Raising a lower bound a few Pauli strings at a time: the π electrons of the anion N=C([O-])S with its N–C bond stretched to 2.15 Å

The anion CH₂NOS⁻ (SMILES N=C([O-])S), with its N–C bond stretched from 1.25 to 2.15 Å. Bond lengths in Å: C–O 1.20. We keep 6 electrons in 4 localized RHF/6-31G* orbitals, and freeze the other 34. Filled in the mean field: 1 = π(C–O), 2 = p(S), 3 = p(N). Empty: 4 = π*(C–O).

Let a_p and b_p remove an up and a down electron from orbital p, and E_pq = a_p†a_q + b_p†b_q. Then H = Σ h_pq E_pq + ½ Σ (pq|rs) (E_pq E_rs − δ_qr E_ps) is defined by these rounded integrals, with h_pq = h_qp and (pq|rs) = (qp|rs) = (rs|pq). Any others are set to zero. That can drop small repulsion integrals, apart from their mean field, which we add to h. With that and the rounding, this H is only a model of the active space. Energies are in millihartree.
h11 = −1750, h22 = −1300, h33 = −1485, h44 = −1346, h12 = −25, h13 = −6, h14 = 15, h23 = −12, h24 = −46, h34 = −7
(11|11) = 627, (11|22) = 197, (11|33) = 180, (11|44) = 504, (22|22) = 443, (22|33) = 146, (22|44) = 226, (33|33) = 641, (33|44) = 223, (44|44) = 553
(14|14) = 133, (24|24) = 10, (34|34) = 8
(11|12) = −10, (11|13) = −8, (11|14) = −110, (11|23) = 3, (11|24) = 35, (11|34) = 24, (22|14) = 20, (22|24) = −31, (22|34) = 7, (33|12) = 4, (33|14) = 28, (33|24) = 10, (33|34) = −46, (44|12) = 5, (44|14) = 26, (44|23) = 3, (44|24) = 38, (44|34) = 25
(12|14) = 14, (13|14) = 9

Number the spin orbitals so that c_p = a_p and c_(p+4) = b_p. The Jordan–Wigner transformation gives each a qubit, with c_j = Z_1⋯Z_(j−1)(X_j + iY_j)/2, so that its occupation is (1 − Z_j)/2. Then H is the average of this sum and its image under the exchange of up and down, j ↔ j + 4:
−3914.5 + 622 Z1 + 514.5 Z2 + 619.5 Z3 + 192 Z4 − 21 Y1Y2 − 21 X1X2 − 6 Y2Y3 − 6 X2X3 + 9 Y3Y4 + 9 X3X4 + 98.5 Z1Z2 + 90 Z1Z3 + 185.5 Z1Z4 + 156.75 Z1Z5 + 98.5 Z1Z6 + 90 Z1Z7 + 252 Z1Z8 + 73 Z2Z3 + 108 Z2Z4 + 110.75 Z2Z6 + 73 Z2Z7 + 113 Z2Z8 − 5 Y2Y4 − 5 X2X4 + 107.5 Z3Z4 + 160.25 Z3Z7 + 111.5 Z3Z8 + 138.25 Z4Z8 − 10 Y1Z2Y3 − 10 X1Z2X3 − 4.5 Y2Z3Y4 − 4.5 X2Z3X4 − 1.5 Z1Y2Y3 − 1.5 Z1X2X3 − 7.5 Z1Y3Y4 − 7.5 Z1X3X4 + 5 Y1Y2Z5 + 5 X1X2Z5 − 1.5 Z1Y6Y7 − 1.5 Z1X6X7 − 12 Z1Y7Y8 − 12 Z1X7X8 − 10 Y1Z3Y4 − 2 Y1Y2Z3 − 2.5 Y1Y2Z4 − 2 Y1Y2Z7 − 2.5 Y1Y2Z8 − 14 Y1Z2Y4 − 10 X1Z3X4 − 2 X1X2Z3 − 2.5 X1X2Z4 − 2 X1X2Z7 − 2.5 X1X2Z8 − 14 X1Z2X4 − 3.5 Z2Y3Y4 − 3.5 Z2X3X4 − 3.5 Z2Y7Y8 − 3.5 Z2X7X8 − 1.5 Y2Y3Z4 − 1.5 Y2Y3Z8 − 1.5 X2X3Z4 − 1.5 X2X3Z8 + 23 Y3Y4Z7 + 23 X3X4Z7 − 12.5 Y3Y4Z8 − 12.5 X3X4Z8 + 21 Y1Z2Z3Y4 + 21 X1Z2Z3X4 − 10.5 Z1Y2Z3Y4 − 10.5 Z1X2Z3X4 + 4 Y1Z2Y3Z5 + 4 X1Z2X3Z5 − 17.5 Z1Y6Z7Y8 − 17.5 Z1X6Z7X8 + 15.5 Y2Z3Y4Z6 + 15.5 X2Z3X4Z6 − 5 Y2Z3Y4Z7 − 19 Y2Z3Y4Z8 − 5 X2Z3X4Z7 − 19 X2Z3X4Z8 + 2 Y3Y4Y7Y8 + 4 Y3Y4X7X8 + 2 X3X4X7X8 + 55 Y1Z2Z3Y4Z5 + 55 X1Z2Z3X4Z5 − 10 Y1Z2Z3Y4Z6 − 14 Y1Z2Z3Y4Z7 − 13 Y1Z2Z3Y4Z8 − 10 X1Z2Z3X4Z6 − 14 X1Z2Z3X4Z7 − 13 X1Z2Z3X4Z8 + 7 Y1Z2Z3Y4Y5Y6 + 7 X1Z2Z3X4Y5Y6 + 7 Y1Z2Z3Y4X5X6 + 7 X1Z2Z3X4X5X6 + 2.5 Y2Z3Y4Y6Z7Y8 + 5 Y2Z3Y4X6Z7X8 + 2.5 X2Z3X4X6Z7X8 + 4.5 Y1Z2Z3Y4Y5Z6Y7 + 4.5 X1Z2Z3X4Y5Z6Y7 + 4.5 Y1Z2Z3Y4X5Z6X7 + 4.5 X1Z2Z3X4X5Z6X7 + 33.25 Y1Z2Z3Y4Y5Z6Z7Y8 + 66.5 Y1Z2Z3Y4X5Z6Z7X8 + 33.25 X1Z2Z3X4X5Z6Z7X8

E₀ is the lowest energy of this finite-basis H for N↑ = 3 up and N↓ = 3 down electrons. ⟨H⟩ is linear in the moments, the expectation values of Pauli strings. As H is real, we can take the state to be real. Then strings with an odd number of Y's have moment zero, and so do those that change N↑ by an odd number. We also average the state over the exchange, so that images have the same moment. Minimizing ⟨H⟩ over all values of the moments that meet a chosen set of necessary conditions is a semidefinite program, and gives a lower bound (the moment or sum-of-squares hierarchy, or bootstrap).

The conditions that we impose are:
- Box bounds: every moment is within ±1.
- The square O†O has ⟨O†O⟩ ≥ 0 for every real combination O of the operators in a chosen basis, so that their moment matrix ⟨A†B⟩ is positive semidefinite. The basis can hold 1 and any string that is quadratic in the fermions: a single Z, or X or Y on each of two qubits with Z's between them, times i if it has one Y. The matrix has two blocks: mixed, for those that change N↑ by one, and same-spin, for the others. A moment enters the program when it first appears in H or in a condition, so a larger basis can bring new unknowns. So we test a candidate on the known part of its matrix, leaving out the operators whose products with it are new moments.
- Sum rules: ⟨(2N↑ − 6)P⟩ = ⟨(2N↓ − 6)P⟩ = 0 for every operator P that the basis can hold, where 2N↑ = 4 − Z1 − Z2 − Z3 − Z4 and 2N↓ = 4 − Z5 − Z6 − Z7 − Z8.

This H is small enough to diagonalize, so we do that first. To make a trial state, we take the main kets of the exact lowest state, and optimize and round their amplitudes. This trial state, which we don't normalize, gives an upper bound. Its kets give the qubits in order, with Z = 1 on 0 and Z = −1 on 1.
ψ = 500|11101110⟩ − 71|01110111⟩ + 16|01111110⟩ + 16|11100111⟩ − 4|10111011⟩ − 3|11011101⟩
Its energy is U ≈ −5285.846, and its correlation energy, counted from its first ket, is 18.8. By the gap we mean U minus the lower bound, and by a gain or loss a rise or fall of the lower bound. We also use E₀ to judge our progress and decide when to stop.

We start with these operators in the basis:
Block same-spin: 1, Z1, Z2, Z3, Z4, Z5, Z6, Z7, Z8
The bound is then −6094.

At each step we look for single operators or small groups that would rule out the current minimizer, and shortlist them, mainly by cheap estimates that use ψ. We try each candidate by solving again, and keep the one that raises the bound most per operator. Those that we show or work through are picked afterwards: the winner, and a sample that favours large gains and violations. Choices are made before rounding, and ties or very near ties are broken arbitrarily. Gains, losses and computed bounds follow from the rounded gaps, so a very small gain or loss shows as zero. Moments, matrix entries, weights and other diagnostics are each rounded from unrounded values, so they can disagree in the last digits, or show as zero when small. Numbers are computed in floating point unless they are called proved. Proved bounds are rounded outwards, and the windows between them come from the printed numbers, as do percentages. By the minimizer we mean the optimal moments, taken near their analytic centre if they aren't unique.

The dual solution is a certificate: it writes ⟨H⟩ as the bound plus nonnegative terms, such as weighted squares. A term's slack is its value in ψ, so the slacks add up to the gap and show where the bound, or ψ, falls short. In a tight certificate, an operator's square can therefore have a large weight only if the operator nearly annihilates ψ. A certificate's split into squares isn't unique, so squares that we quote in different places can come from different splits. In tables, O combines the new operators, and perhaps some already in the basis, so that its square has a negative average at the minimizer.

Step 1. The gap is 808. We try 30 candidates, and show 9.
Terms with most slack, taking at most one from each block: 67(1 + ⟨Y1Z2Z3Y4X5Z6Z7X8⟩) has 48; 51(1 + ⟨Y1Z2Z3Y4Z5⟩) has 47.
The off-diagonal moments that lower the minimizer's energy most, relative to ψ, are ⟨Y1Z2Z3Y4Z5⟩ = −1 (−0.07 in ψ; coefficient 55 in ⟨H⟩, counting every term with this moment), ⟨X1Z2Z3X4Z5⟩ = −1 (−0.07 in ψ; coefficient 55 in ⟨H⟩) and ⟨Y1Z2Z3Y4X5Z6Z7X8⟩ = −1 (−0.28 in ψ; coefficient 66.5 in ⟨H⟩).
add | O | ⟨O†O⟩ | in ψ | gain
Y1Z2Z3Y4 | Y1Z2Z3Y4 − Z2 + Z5 | −3.0 | 1.0 | 181
Y1Z2Z3Y4, X5Z6Z7X8 | X5Z6Z7X8 − Z6 + 0.8 Z1 + 0.8 Y1Z2Z3Y4 | −5.1 | 1.4 | 260
X1Z2X3 | X1Z2X3 + Z2 + Z4 | −3.0 | 1.1 | 23
X1Z2Z3X4 | X1Z2Z3X4 − Z2 + Z5 | −3.0 | 1.0 | 181
Y2Z3Y4 | Z1 − Y2Z3Y4 − Z6 | −3.0 | 1.1 | 81
Y5Z6Z7Y8 | Z1 + Y5Z6Z7Y8 − Z6 | −3.0 | 1.0 | 181
X5Z6Z7X8 | Z1 + X5Z6Z7X8 − Z6 | −3.0 | 1.0 | 181
iX5Z6Z7Y8 | Z5 − 0.7 Z2 − 0.7 iX5Z6Z7Y8 | −0.82 | 0.71 | 104
iY1Z2Z3Z4Z5Z6X7, X1Z2Z3Z4Z5Z6X7, iX4Z5Z6Y7 | iY1Z2Z3Z4Z5Z6X7 − 0.7 X1Z2Z3Z4Z5Z6X7 + 0.7 iX4Z5Z6Y7 | −0.82 | 0.71 | 58
We keep Y1Z2Z3Y4. The new certificate has Y1Z2Z3Y4 in the square of Z5 + 0.76 Z1 + 0.48 Y1Z2Z3Y4 + 2 + …, with weight 72.

Step 2. The gap is 627. We try 31 candidates, and show 8.
The minimizer has ⟨X3X4⟩ = −1 (0.00 in ψ; coefficient 9 in ⟨H⟩) and ⟨Z2Z3⟩ = 1.00. For O = Z7 − 0.7 Z6 + 0.7 iY7X8,
⟨O†O⟩ = 1.98 − 1.4⟨Z2Z3⟩ + 1.4⟨X3X4⟩ = 1.98 − 1.40 − 1.40 = −0.82, against 0.58 in ψ.
Adding iY7X8 would constrain ⟨Y3Y4⟩ and ⟨X3X4⟩, whose box-bound terms have slack 6 + 6 = 12. It gains 42.
Other candidates:
add | O | ⟨O†O⟩ | in ψ | gain
iY2Z3X4 | Z2 + 0.7 iY2Z3X4 + 0.7 | −0.82 | 0.58 | 29
X2Z3X4 | X2Z3X4 + Z6 + 1 | −3.0 | 1.0 | 88
Y3Y4 | Y3Y4 − Z6 + Z7 | −3.0 | 1.0 | 91
X3X4 | X3X4 − Z6 + Z7 | −3.0 | 1.0 | 98
X6Z7X8 | Z2 + X6Z7X8 + 1 | −3.0 | 1.0 | 81
Y7Y8 | Z2 − Z3 − Y7Y8 | −3.0 | 1.0 | 91
Y1Z2Z3Z4Y5, X2Z3Z4Z5Z6Z7X8, X4Z5Z6Z7X8 | Y1Z2Z3Z4Y5 − 0.7 X2Z3Z4Z5Z6Z7X8 − 0.7 X4Z5Z6Z7X8 | −0.82 | 1.6 | 7
We keep X3X4.

Step 3. The gap is 529. We try 30 candidates, and show 12.
(a) The minimizer has ⟨X1Z2Z3X4Y5Y6⟩ = −1 (0.00 in ψ; coefficient 7 in ⟨H⟩) and ⟨Y1Z2Z3Y4X5Z6Z7X8⟩ = −1 (−0.28 in ψ; coefficient 66.5 in ⟨H⟩). For O = Y1Z2Z3Z4Y5 − 0.7 X2Z3Z4Z5Z6Z7X8 − 0.7 X4Z5Z6Z7X8,
⟨O†O⟩ = 1.98 + 1.4⟨X1Z2Z3X4Y5Y6⟩ + 1.4⟨Y1Z2Z3Y4X5Z6Z7X8⟩ = 1.98 − 1.40 − 1.40 = −0.82, against 1.6 in ψ.
Adding Y1Z2Z3Z4Y5, X2Z3Z4Z5Z6Z7X8 and X4Z5Z6Z7X8 would constrain ⟨Y1Z2Z3Y4X5Z6Z7X8⟩ and ⟨X1Z2Z3X4Y5Y6⟩, whose box-bound terms have slack 48 + 7 = 55. They gain 7.
(b) The minimizer has ⟨X2Z3X4⟩ = −1 (0.00 in ψ; coefficient −4.5 in ⟨H⟩), ⟨X2Z3X4Z6⟩ = −1 (0.00 in ψ; coefficient 15.5 in ⟨H⟩) and ⟨Z2⟩ = −0.99. For O = X2Z3X4 + Z6 + 1,
⟨O†O⟩ = 3 + 2⟨X2Z3X4Z6⟩ + 2⟨X2Z3X4⟩ + 2⟨Z2⟩ = 3.00 − 2.00 − 2.00 − 1.98 = −2.98, against 1.0 in ψ.
Adding X2Z3X4 would constrain ⟨X2Z3X4Z6⟩, ⟨X2Z3X4Z8⟩, ⟨Z1X6Z7X8⟩, ⟨Z1X2Z3X4⟩ and 4 more, whose box-bound terms have slack 18 + 17 + 15 + 8 + 14 = 72. It gains 88.
Gains from other candidates: Y1Y2 → 29; Y2Z3Y4 → 79; Y2Z3Y4 and X6Z7X8 → 120; Y5Y6 and X5X6 → 56; Y5Z6Y7 → 16; X5Z6Z7X8 → 77; Y6Z7Y8 → 78; Y6Z7Y8, X6Z7X8 and Y7Y8 → 156; X6Z7X8 → 78; Y7Y8 → 34.
We keep X2Z3X4. The new certificate has X2Z3X4 in the square of Z4 − 0.62 Z6 + 0.43 Z8 − 0.35 X2Z3X4 − 1.58 + …, with weight 47, and its cross terms with X2Z3X4 supply −14 of the coefficient −19 of ⟨X2Z3X4Z8⟩ in ⟨H⟩.

Step 4. The gap is 441. We try 30 candidates, and show 9.
Terms with most slack: 65(1 + ⟨X1Z2Z3X4Z5⟩) has 60; 67(1 + ⟨Y1Z2Z3Y4X5Z6Z7X8⟩) has 48.
(a) The minimizer has ⟨Y1Z2Z3Y4Y5Z6Z7Y8⟩ = −1 (−0.28 in ψ; coefficient 33.25 in ⟨H⟩) and ⟨Z1⟩ = −0.98. For O = Y5Z6Z7Y8 + 0.7 Y1Z2Z3Y4 + 0.7 iX5Z6Z7Y8,
⟨O†O⟩ = 1.98 + 1.4⟨Y1Z2Z3Y4Y5Z6Z7Y8⟩ + 1.4⟨Z1⟩ = 1.98 − 1.40 − 1.37 = −0.79, against 0.25 in ψ.
Adding Y5Z6Z7Y8 and iX5Z6Z7Y8 would bring in the new moments ⟨Y1Z2Z3Y4X6Z7X8⟩ and ⟨Y1Z2Z3Y4X7X8⟩, and constrain ⟨Y1Z2Z3Y4Y5Z6Z7Y8⟩, whose box-bound term has slack 24. They gain 44, and separately they gain 13 and 3.
(b) The minimizer has ⟨X1Z2Z3X4Z7⟩ = 1 (−0.05 in ψ; coefficient −14 in ⟨H⟩), ⟨X1Z2Z3X4Z8⟩ = 1 (0.07 in ψ; coefficient −13 in ⟨H⟩) and ⟨Z3Z4⟩ = −0.98. For O = Z3 + Z4 − X5Z6Z7X8,
⟨O†O⟩ = 3 + 2⟨Z3Z4⟩ − 2⟨X1Z2Z3X4Z7⟩ − 2⟨X1Z2Z3X4Z8⟩ = 3.00 − 1.96 − 2.00 − 2.00 = −2.96, against 1.0 in ψ.
Adding X5Z6Z7X8 would bring in the new moments ⟨X1Z2Z3X4X6Z7X8⟩ and ⟨X1Z2Z3X4X7X8⟩, and constrain ⟨X1Z2Z3X4Z5⟩, ⟨Y1Z2Z3Y4X5Z6Z7X8⟩, ⟨X1Z2X4⟩, ⟨X1Z2Z3X4Z7⟩ and ⟨X1Z2Z3X4Z8⟩, whose box-bound terms have slack 60 + 48 + 4 + 4 + 3 = 119. It gains 76.
Gains from other candidates: Y1Y2 and X1X2 → 42; Y2Z3Y4 → 40; X5X6 → 22; X5Z6X7 → 14; Y6Z7Y8 → 40; Y7Y8 → 31; Y1Z2Z3Z4Y5, X2Z3Z4Z5Z6Z7X8 and X4Z5Z6Z7X8 → 7.
We keep X5Z6Z7X8.

Step 5. The gap is 365. We try 30 candidates, and show 7.
(a) The minimizer has ⟨Y1Y2⟩ = 0.85 (0.00 in ψ; coefficient −21 in ⟨H⟩), ⟨Y1Y2Z4⟩ = −0.70 (0.00 in ψ; coefficient −2.5 in ⟨H⟩) and ⟨Z4⟩ = 0.93. For O = iY1Z2Z3X4 − 0.9 Y1Z2Z3Y4 − 0.9 X2Z3X4,
⟨O†O⟩ = 2.62 − 1.8⟨Z4⟩ − 1.8⟨Y1Y2⟩ + 1.62⟨Y1Y2Z4⟩ = 2.62 − 1.67 − 1.53 − 1.13 = −1.71, against 0.89 in ψ.
Adding iY1Z2Z3X4 gains 66.
(b) The minimizer has ⟨Y1Z2Z3Y4X5Z6Z7X8⟩ = −0.94 (−0.28 in ψ; coefficient 66.5 in ⟨H⟩) and ⟨Z1⟩ = −0.98. For O = Y1Z2Z3Y4 + 0.7 iX1Z2Z3Y4 + 0.7 X5Z6Z7X8,
⟨O†O⟩ = 1.98 + 1.4⟨Z1⟩ + 1.4⟨Y1Z2Z3Y4X5Z6Z7X8⟩ = 1.98 − 1.37 − 1.32 = −0.71, against 0.25 in ψ.
Adding iX1Z2Z3Y4 gains 76.
Gains from other candidates: Y1Z2Y3 → 20; Y2Z3Y4 → 44; iY5Z6Z7X8 → 65; Y6Z7Y8 → 42; iY1Z2Z3Z4Z5X6, Y1Z2Z3Z4Z5Y6 and X4X5 → 6.
We keep iX1Z2Z3Y4. To see why iX1Z2Z3Y4 and Y1Z2Z3Y4 go together, note that iX1Z2Z3Y4|11101110⟩ = −Y1Z2Z3Y4|11101110⟩. So this ket of ψ is annihilated by iX1Z2Z3Y4 + Y1Z2Z3Y4. Its square averages to 0.083 in ψ, against 1.0 for iX1Z2Z3Y4 alone. The new certificate has iX1Z2Z3Y4 in the square of Y1Z2Z3Y4 + 0.97 iX1Z2Z3Y4 + 0.72 Z1 + 1.13 + …, with weight 106.

Step 6. The gap is 288.7. We try 30 candidates, and show 10.
(a) The minimizer has ⟨Y1Y2⟩ = 0.62 (0.00 in ψ; coefficient −21 in ⟨H⟩), ⟨X1X2⟩ = 0.62 (0.00 in ψ; coefficient −21 in ⟨H⟩) and ⟨Z1Z2⟩ = 0.93. For O = Z1 − Z2 + 0.8 iX1Y2,
⟨O†O⟩ = 2.64 − 2⟨Z1Z2⟩ − 1.6⟨Y1Y2⟩ − 1.6⟨X1X2⟩ = 2.64 − 1.86 − 0.99 − 0.99 = −1.20, against 0.72 in ψ.
Adding iX1Y2 gains 11.6.
(b) The minimizer has ⟨Z1Y2Z3Y4⟩ = 1 (0.00 in ψ; coefficient −10.5 in ⟨H⟩), ⟨Y2Z3Y4Z6⟩ = −1 (0.00 in ψ; coefficient 15.5 in ⟨H⟩) and ⟨Z1Z6⟩ = 0.95. For O = Z1 − Y2Z3Y4 − Z6,
⟨O†O⟩ = 3 − 2⟨Z1Y2Z3Y4⟩ − 2⟨Z1Z6⟩ + 2⟨Y2Z3Y4Z6⟩ = 3.00 − 2.00 − 1.90 − 2.00 = −2.90, against 1.1 in ψ.
Adding Y2Z3Y4 would bring in the new moment ⟨X1Z2Z3X4Y6Z7Y8⟩, and constrain ⟨Y2Z3Y4Z6⟩, ⟨Y2Z3Y4Z8⟩, ⟨Z1Y6Z7Y8⟩, ⟨Z1Y2Z3Y4⟩ and 2 more, whose box-bound terms have slack 22 + 13 + 11 + 4 + 2 = 52. It gains 48.0.
Gains from other candidates: Y1Y2 → 20.4; iY1Z2X3 → 12.7; Y3Y4 → 38.2; Y5Y6 and X5X6 → 45.5; iY5Z6X7 → 9.2; Y5Z6Z7Y8 → 25.6; Y6Z7Y8 → 39.0; iY1Z2Z3Z4X5, iX2Z3Z4Z5Z6Z7Y8 and iX4Z5Z6Z7Y8 → 6.2.
We keep Y2Z3Y4. The new certificate has Y2Z3Y4 in the square of Z2 − 0.81 Y2Z3Y4 − 0.62 iX1Z2Z3Y4 + 0.31 Z5 + …, with weight 25, and its cross terms with Y2Z3Y4 supply −12 of the coefficient −17.5 of ⟨Z1Y6Z7Y8⟩ in ⟨H⟩.

Step 7. The gap is 240.7. We try 30 candidates.
Terms with most slack: 27(1 + ⟨Y3Y4Z7⟩) has 27; 33(1 + ⟨Y1Z2Z3Y4Y5Z6Z7Y8⟩) has 24; 33(1 + ⟨X1Z2Z3X4X5Z6Z7X8⟩) has 24.
Off the diagonal, the energy is lowered most by ⟨Y1Z2Z3Y4Y5Z6Z7Y8⟩ = −1 (−0.28 in ψ; coefficient 33.25 in ⟨H⟩), ⟨X1Z2Z3X4X5Z6Z7X8⟩ = −1 (−0.28 in ψ; coefficient 33.25 in ⟨H⟩) and ⟨Y3Y4Z7⟩ = −1 (0.00 in ψ; coefficient 23 in ⟨H⟩).
As a check, we then solve for each operator not yet in block same-spin, with these gains: iY1X2 → 4.0; Y1Y2 → 12.9; iY1Z2X3 → 13.8; Y1Z2Y3 → 14.0; iY1Z2Z3X4 → 6.4; X1X2 → 15.1; iX1Y2 → 1.6; X1Z2X3 → 14.4; iX1Z2Y3 → 10.7; X1Z2Z3X4 → 30.7; iY2X3 → 0.1; Y2Y3 → 3.0; iY2Z3X4 → 16.1; X2X3 → 5.2; iX2Y3 → 0.5; iX2Z3Y4 → 19.1; iY3X4 → 2.3; Y3Y4 → 46.2; iX3Y4 → 11.1; iY5X6 → 1.6; Y5Y6 → 16.6; iY5Z6X7 → 10.6; Y5Z6Y7 → 16.0; iY5Z6Z7X8 → 6.9; Y5Z6Z7Y8 → 24.7; X5X6 → 15.0; iX5Y6 → 1.6; X5Z6X7 → 15.0; iX5Z6Y7 → 10.6; iX5Z6Z7Y8 → 3.8; iY6X7 → 0.0; Y6Y7 → 2.2; iY6Z7X8 → 5.7; Y6Z7Y8 → 2.5; X6X7 → 1.4; iX6Y7 → 0.0; X6Z7X8 → 2.4; iX6Z7Y8 → 5.9; iY7X8 → 2.0; Y7Y8 → 36.3; X7X8 → 2.8; iX7Y8 → 0.6.
The best of these is also the best of our candidates. We keep Y3Y4.

Step 8. The gap is 194.5. We try 30 candidates, and show 12.
(a) The minimizer has ⟨Y1Z2Z3Y4Y5Y6⟩ = −1 (0.00 in ψ; coefficient 7 in ⟨H⟩) and ⟨Y1Z2Z3Y4Y5Z6Z7Y8⟩ = −1 (−0.28 in ψ; coefficient 33.25 in ⟨H⟩). For O = iY1Z2Z3Z4X5 + 0.7 iX2Z3Z4Z5Z6Z7Y8 + 0.7 iX4Z5Z6Z7Y8,
⟨O†O⟩ = 1.98 + 1.4⟨Y1Z2Z3Y4Y5Y6⟩ + 1.4⟨Y1Z2Z3Y4Y5Z6Z7Y8⟩ = 1.98 − 1.40 − 1.40 = −0.82, against 1.6 in ψ.
Adding iY1Z2Z3Z4X5, iX2Z3Z4Z5Z6Z7Y8 and iX4Z5Z6Z7Y8 would constrain ⟨Y1Z2Z3Y4Y5Z6Z7Y8⟩ and ⟨Y1Z2Z3Y4Y5Y6⟩, whose box-bound terms have slack 24 + 7 = 31. They gain 6.3.
(b) The minimizer has ⟨X1X2Z6⟩ = −1 (0.00 in ψ; coefficient 0 in ⟨H⟩), ⟨X1X2Z7⟩ = 0.64 (0.00 in ψ; coefficient −2 in ⟨H⟩) and ⟨Z2Z3⟩ = 0.94. For O = Z6 + 0.9 X1X2 − 0.9 Z7,
⟨O†O⟩ = 2.62 + 1.8⟨X1X2Z6⟩ − 1.8⟨Z2Z3⟩ − 1.62⟨X1X2Z7⟩ = 2.62 − 1.80 − 1.69 − 1.04 = −1.91, against 0.82 in ψ.
Adding X1X2 would bring in the new moments ⟨X1X2Y3Y4⟩ and ⟨X1X2X3X4⟩, and constrain ⟨X1X2Z5⟩, ⟨X1Z2Z3X4X5X6⟩, ⟨X1X2Z6⟩, ⟨X1X2Z3⟩ and ⟨X1X2Z8⟩, whose box-bound terms have slack 7 + 7 + 2 + 0 + 1 = 17. It gains 12.3.
Gains from other candidates: Y1Y2 → 12.2; X1Z2Z3X4 → 29.6; Y5Y6 → 15.2; Y5Y6 and X5X6 → 34.8; Y5Z6Y7 → 8.8; Y5Z6Y7 and X5Z6X7 → 17.4; Y5Z6Z7Y8 → 24.4; X5X6 → 14.6; X5Z6X7 → 8.1; iX5Z6Z7Y8 → 3.5.
We keep X1Z2Z3X4.

Step 9. The gap is 164.9. We try 30 candidates, and show 8.
Terms with most slack: the square of Z5 + 0.99 Z8 + 0.43 Z1 + 0.75 + … with weight 107 has 28; 33(1 + ⟨Y1Z2Z3Y4Y5Z6Z7Y8⟩) has 24; 7.0(1 + ⟨Y1Y2Z5⟩) has 7.
(a) The minimizer has ⟨Y1Y2Z8⟩ = 1 (0.00 in ψ; coefficient −2.5 in ⟨H⟩), ⟨Y1Y2Z7⟩ = 0.65 (0.00 in ψ; coefficient −2 in ⟨H⟩) and ⟨Z3Z4⟩ = −0.92. For O = Z4 + 0.9 Z3 − 0.9 Y5Y6,
⟨O†O⟩ = 2.62 + 1.8⟨Z3Z4⟩ − 1.8⟨Y1Y2Z8⟩ − 1.62⟨Y1Y2Z7⟩ = 2.62 − 1.66 − 1.80 − 1.05 = −1.89, against 0.89 in ψ.
Adding Y5Y6 would bring in 4 new moments, and constrain ⟨Y1Y2Z5⟩, ⟨Y1Z2Z3Y4Y5Y6⟩, ⟨X1Z2Z3X4Y5Y6⟩, ⟨Y1Y2Z6⟩ and ⟨Y1Y2Z8⟩, whose box-bound terms have slack 7 + 7 + 7 + 2 + 1 = 24. It gains 20.9.
(b) The minimizer has ⟨X1X2Z8⟩ = 1 (0.00 in ψ; coefficient −2.5 in ⟨H⟩), ⟨Z1Z2⟩ = 0.89 and ⟨X1X2Z7⟩ = 0.65. For O = Z4 − 0.9 Y5Y6 − 0.9 X5X6 + 0.8 Z3,
⟨O†O⟩ = 3.26 − 1.8⟨Y1Y2Z8⟩ − 1.8⟨X1X2Z8⟩ + 1.6⟨Z3Z4⟩ − 1.62⟨Z1Z2⟩ − 1.44⟨Y1Y2Z7⟩ − 1.44⟨X1X2Z7⟩ = 3.26 (diagonal) − 8.39 (cross terms) = −5.13, against 0.17 in ψ.
Adding Y5Y6 and X5X6 would bring in 8 new moments, and constrain ⟨Y1Y2Z5⟩, ⟨X1X2Z5⟩, ⟨Y1Z2Z3Y4Y5Y6⟩, ⟨X1Z2Z3X4Y5Y6⟩ and 6 more, whose box-bound terms have slack 7 + 7 + 7 + 7 + 19 = 47. They gain 48.5, and separately they gain 20.9 and 20.2.
Gains from other candidates: Y1Z2Y3 and X1Z2X3 → 17.1; iY2Z3X4 → 11.1; iY5Z6Z7X8 → 5.0; Y5Z6Z7Y8 → 22.6; X5X6 → 20.2; iY1Z2Z3Z4X5, iX2Z3Z4Z5Z6Z7Y8 and iX4Z5Z6Z7Y8 → 6.2.
We keep Y5Y6 and X5X6. Note that Y5Y6|11101110⟩ = −X5X6|11101110⟩. So this ket of ψ is annihilated by Y5Y6 + X5X6. Its square averages to 0.083 in ψ, against 1.0 for Y5Y6 alone. The new certificate has Y5Y6 in the square of Y5Y6 + X5X6 + 0.84 iX1Z2Z3Y4 − 0.63 Z6 + …, with weight 7.6.

Step 10. The gap is 116.4. We try 30 candidates, and show 11.
Terms with most slack: the square of Z5 + 0.99 Z8 + 0.49 Z1 + 0.8 + … with weight 120 has 26; 33(1 + ⟨Y1Z2Z3Y4Y5Z6Z7Y8⟩) has 24.
(a) The minimizer has ⟨Y1Z2Z3Y4Y5Z6Z7Y8⟩ = −1 (−0.28 in ψ; coefficient 33.25 in ⟨H⟩) and ⟨Z1⟩ = −0.96. For O = Y1Z2Z3Y4 + 0.7 iX1Z2Z3Y4 + 0.7 Y5Z6Z7Y8,
⟨O†O⟩ = 1.98 + 1.4⟨Z1⟩ + 1.4⟨Y1Z2Z3Y4Y5Z6Z7Y8⟩ = 1.98 − 1.34 − 1.40 = −0.76, against 0.25 in ψ.
Adding Y5Z6Z7Y8 would bring in 4 new moments, and constrain ⟨Y1Z2Z3Y4Y5Z6Z7Y8⟩, whose box-bound term has slack 24. It gains 22.9.
(b) The minimizer has ⟨Y2Y3Z6⟩ = −1 (0.00 in ψ; coefficient 0 in ⟨H⟩), ⟨Z1Y6Y7⟩ = 0.73 (0.00 in ψ; coefficient −1.5 in ⟨H⟩) and ⟨Z1Z2⟩ = 0.90. For O = Z6 + 0.9 Y2Y3 − 0.9 Z5,
⟨O†O⟩ = 2.62 + 1.8⟨Y2Y3Z6⟩ − 1.8⟨Z1Z2⟩ − 1.62⟨Z1Y6Y7⟩ = 2.62 − 1.80 − 1.62 − 1.18 = −1.98, against 0.89 in ψ.
Adding Y2Y3 would bring in 5 new moments, and constrain ⟨Y2Y3Z6⟩ and ⟨Y2Y3Z7⟩, whose box-bound terms have slack 1 + 1 = 2. It gains 3.1.
Gains from other candidates: iY1Z2Z3X4 → 4.6; X1Z2X3 → 6.2; X2X3 → 3.0; Y5Z6Y7 → 13.0; iX5Z6Y7 → 1.0; Y6Z7Y8 → 2.7; X7X8 → 2.2; iX7Y8 → 5.6; iY1Z2Z3Z4X5, iX3Z4Z5Z6Z7Y8 and iX4Z5Z6Z7Y8 → 4.2.
We keep Y5Z6Z7Y8. The new certificate has Y5Z6Z7Y8 in the square of iX1Z2Z3Y4 + 0.96 Y1Z2Z3Y4 + 0.31 Y5Z6Z7Y8 + 0.29 Z1 + …, with weight 57, and its cross terms with Y5Z6Z7Y8 supply all of the coefficient 33.25 of ⟨Y1Z2Z3Y4Y5Z6Z7Y8⟩ in ⟨H⟩.

Step 11. The gap is 93.5. We try 31 candidates.
Off the diagonal, the energy is lowered most by ⟨X3X4Z7⟩ = −0.66 (0.00 in ψ; coefficient 23 in ⟨H⟩), ⟨Y3Y4Z7⟩ = −0.64 (0.00 in ψ; coefficient 23 in ⟨H⟩), ⟨X2Z3X4Z8⟩ = 0.48 (0.00 in ψ; coefficient −19 in ⟨H⟩) and ⟨Y2Z3Y4Z8⟩ = 0.47 (0.00 in ψ; coefficient −19 in ⟨H⟩).
As a check, we then solve for each operator not yet in block same-spin, with these gains: iY1X2 → 0.5; Y1Y2 → 0.1; iY1Z2X3 → 2.4; Y1Z2Y3 → 13.8; iY1Z2Z3X4 → 5.2; X1X2 → 0.0; iX1Y2 → 0.8; X1Z2X3 → 10.4; iX1Z2Y3 → 2.2; iY2X3 → 0.7; Y2Y3 → 3.2; iY2Z3X4 → 10.2; X2X3 → 2.9; iX2Y3 → 0.3; iX2Z3Y4 → 10.8; iY3X4 → 16.0; iX3Y4 → 18.1; iY5X6 → 1.2; iY5Z6X7 → 2.2; Y5Z6Y7 → 13.5; iY5Z6Z7X8 → 5.4; iX5Y6 → 1.3; X5Z6X7 → 11.9; iX5Z6Y7 → 1.9; iX5Z6Z7Y8 → 2.5; iY6X7 → 0.2; Y6Y7 → 2.2; iY6Z7X8 → 2.6; Y6Z7Y8 → 3.4; X6X7 → 2.4; iX6Y7 → 0.2; X6Z7X8 → 3.2; iX6Z7Y8 → 2.6; iY7X8 → 6.2; Y7Y8 → 3.3; X7X8 → 2.0; iX7Y8 → 6.0.
The best of these is also the best of our candidates. We keep iX3Y4. The new certificate has iX3Y4 in the square of Z8 + 0.96 Z5 − 0.43 iX3Y4 + 1.45 + …, with weight 74.

Steps 12 to 20, showing only what we keep:
step | gap | add | O | ⟨O†O⟩ | in ψ | gain
12 | 75.4 | iX2Z3Y4 | Y2Z3Y4 + 0.9 Z6 + 0.8 iX2Z3Y4 − 0.4 Z3 | −0.43 | 0.29 | 14.1
13 | 61.3 | Y5Z6Y7, X5Z6X7 | Y5Z6Y7 + X5Z6X7 + 0.8 Z1 + 0.8 Y1Z2Z3Y4 | −4.9 | 1.4 | 25.5
14 | 35.8 | X6Z7X8 | Y2Z3Y4 + 0.7 iX2Z3Y4 + 0.7 X6Z7X8 | −0.80 | 0.56 | 7.1
15 | 28.69 | X7X8 | Y3Y4 + 0.7 iX3Y4 + 0.7 X7X8 | −0.74 | 0.56 | 5.85
16 | 22.84 | Y2Y3, X2X3 | Y2Y3 + X2X3 − Z5 − Z8 | −7.8 | <0.01 | 6.05
17 | 16.79 | Y6Z7Y8 | Y2Z3Y4 + 0.7 iX2Z3Y4 + 0.7 Y6Z7Y8 | −0.81 | 0.56 | 2.88
18 | 13.91 | Y7Y8 | Y3Y4 + 0.7 iX3Y4 + 0.7 Y7Y8 | −0.75 | 0.56 | 2.04
19 | 11.87 | iY1Z2Z3X4 | X1Z2Z3X4 − 0.9 iY1Z2Z3X4 + 0.4 X5Z6Z7X8 | −0.043 | 0.024 | 1.50
20 | 10.37 | iY2Z3X4 | X2Z3X4 − 0.9 iY2Z3X4 + 0.6 X6Z7X8 − 0.4 Y6Z7Y8 | −0.11 | 0.064 | 0.73

Step 21. The gap is 9.64. We try 45 candidates, and show 6.
Off the diagonal, the energy is lowered most by ⟨Y1Z2Z3Y4X5Z6Z7X8⟩ = −0.37 (−0.28 in ψ; coefficient 66.5 in ⟨H⟩), ⟨X1Z2Z3X4X5Z6Z7X8⟩ = −0.37 (−0.28 in ψ; coefficient 33.25 in ⟨H⟩), ⟨Y1Z2Z3Y4Y5Z6Z7Y8⟩ = −0.37 (−0.28 in ψ; coefficient 33.25 in ⟨H⟩) and ⟨Y3Y4X7X8⟩ = −0.19 (−0.01 in ψ; coefficient 4 in ⟨H⟩).
Gains from some candidates: iY1Z2X3 and Y1Z2Y3 → 0.04; iY3X4 → 0.29; iY5Z6Z7X8 → 0.02; iY7X8 → 0.27; iY1Z2Z3Z4Z5X6, Y1Z2Z3Z4Z5Y6 and X4Z5Z6X7 → 0.00; iY2Z3Z4Z5Z6Z7X8, X2Z3Z4Z5Z6Z7X8 and Y3Z4Y5 → 0.00.
A larger group can help where its members can't. So when progress is slow, we may also add many of a block's operators at once, and repeatedly drop those that the certificate needs least. Of the groups along the way that are small enough for one step (never over 14) and keep over 15% of the gain that the pruning starts with, we take the one that gains most per operator. Blocks that lack fewer than four operators are left out. A dash means that the operators added gain too little to be worth pruning, or that pruning left no such group. In block mixed the pruning starts from only 40 of the missing operators.
block | missing operators | gain from all | group left by pruning | its gain | per operator
same-spin | 25 | 0.50 | – | – | –
mixed | 64 | 9.61 | iY1Z2Z3Z4X5, Y1Z2Z3Z4Y5, X1Z2Z3Z4X5, iX1Z2Z3Z4Y5 | 1.80 | 0.45
We keep iY1Z2Z3Z4X5, Y1Z2Z3Z4Y5, X1Z2Z3Z4X5 and iX1Z2Z3Z4Y5.

Steps 22 to 25, showing only what we keep:
step | gap | add | O | ⟨O†O⟩ | in ψ | gain
22 | 7.84 | Y4Z5Z6Z7Y8 | X1Z2Z3Z4X5 − 0.5 iY1Z2Z3Z4X5 − 0.5 iX1Z2Z3Z4Y5 − 0.3 Y4Z5Z6Z7Y8 | −0.044 | 0.0054 | 2.07
23 | 5.77 | iX5Z6Z7Y8 | X1Z2Z3X4 + Y5Z6Z7Y8 − 0.9 iY1Z2Z3X4 + 0.9 iX5Z6Z7Y8 | −0.35 | 0.071 | 3.03
24 | 2.735 | X4Z5Z6Z7X8 | Y1Z2Z3Z4Y5 − X1Z2Z3Z4X5 + iX1Z2Z3Z4Y5 + 0.96 iY1Z2Z3Z4X5 + 0.3 Y4Z5Z6Z7Y8 − 0.3 X4Z5Z6Z7X8 | −0.028 | 0.0034 | 0.567
25 | 2.168 | iY3X4 | iY3X4 − X3X4 − 0.6 X7X8 + 0.4 Y7Y8 | −0.065 | 0.055 | 0.435

With 31 operators added, the bound is −5287.579 and the gap is 1.733. We stop here to keep the program small.

Gains from completing one block: same-spin → 0.222; mixed → 1.705.
Putting every allowed operator into the basis would leave a gap of 0.028.

To see which of the first 18 choices still matter, we take each out of the final basis in turn:
operators | gain when added | loss if removed now
Y1Z2Z3Y4 | 181 | 48.2
X3X4 | 98 | 2.40
X2Z3X4 | 88 | 3.12
X5Z6Z7X8 | 76 | 25.19
iX1Z2Z3Y4 | 76 | 0.348
Y2Z3Y4 | 48.0 | 3.11
Y3Y4 | 46.2 | 2.39
X1Z2Z3X4 | 29.6 | 49.9
Y5Y6, X5X6 | 48.5 | 46.9
Y5Z6Z7Y8 | 22.9 | 25.87
iX3Y4 | 18.1 | 0.431
iX2Z3Y4 | 14.1 | 0.595
Y5Z6Y7, X5Z6X7 | 25.5 | 25.97
X6Z7X8 | 7.1 | 2.32
X7X8 | 5.85 | 1.68
Y2Y3, X2X3 | 6.05 | 6.01
Y6Z7Y8 | 2.88 | 2.32
Y7Y8 | 2.04 | 1.68

The sum-of-squares certificate for the conditions that we chose, rounded to rational numbers and verified in exact arithmetic, proves E₀ ≥ −5287.579. These are some of its main squares:
weight | operator | slack
131 | Z1 + 0.69 Z8 + 0.69 Z4 + 1.25 + … | 0.39
99 | Z5 + 0.53 Z4 + 0.52 Z8 − 0.48 iX5Z6Z7Y8 + … | 0.17
63 | Y1Z2Z3Y4 + 0.89 iX1Z2Z3Y4 + 0.8 Y5Z6Z7Y8 + 0.67 iX5Z6Z7Y8 + … | 0.39
27 | Y1Z2Z3Z4Y5 − X1Z2Z3Z4X5 + 0.96 iY1Z2Z3Z4X5 + 0.96 iX1Z2Z3Z4Y5 + … | 0.01
Note that Z1|11101110⟩ = −|11101110⟩. So this ket of ψ is annihilated by Z1 + 1. Its square averages to 0.083 in ψ, against 1.0 for Z1 alone.
Note that Z5|11101110⟩ = −Z4|11101110⟩. So this ket of ψ is annihilated by Z5 + Z4. Its square averages to 0.008 in ψ, against 1.0 for Z5 alone.
Note that Y1Z2Z3Y4|11101110⟩ = −iX1Z2Z3Y4|11101110⟩. So this ket of ψ is annihilated by Y1Z2Z3Y4 + iX1Z2Z3Y4. Its square averages to 0.083 in ψ, against 1.0 for Y1Z2Z3Y4 alone.

With the trial state, we have proved −5287.579 ≤ E₀ ≤ −5285.845, a window of 1.734, or 9.2% of ψ's correlation energy. Our earlier diagonalization gave E₀ ≈ −5285.873, so the lower bound is off by 1.706 and the upper by 0.028.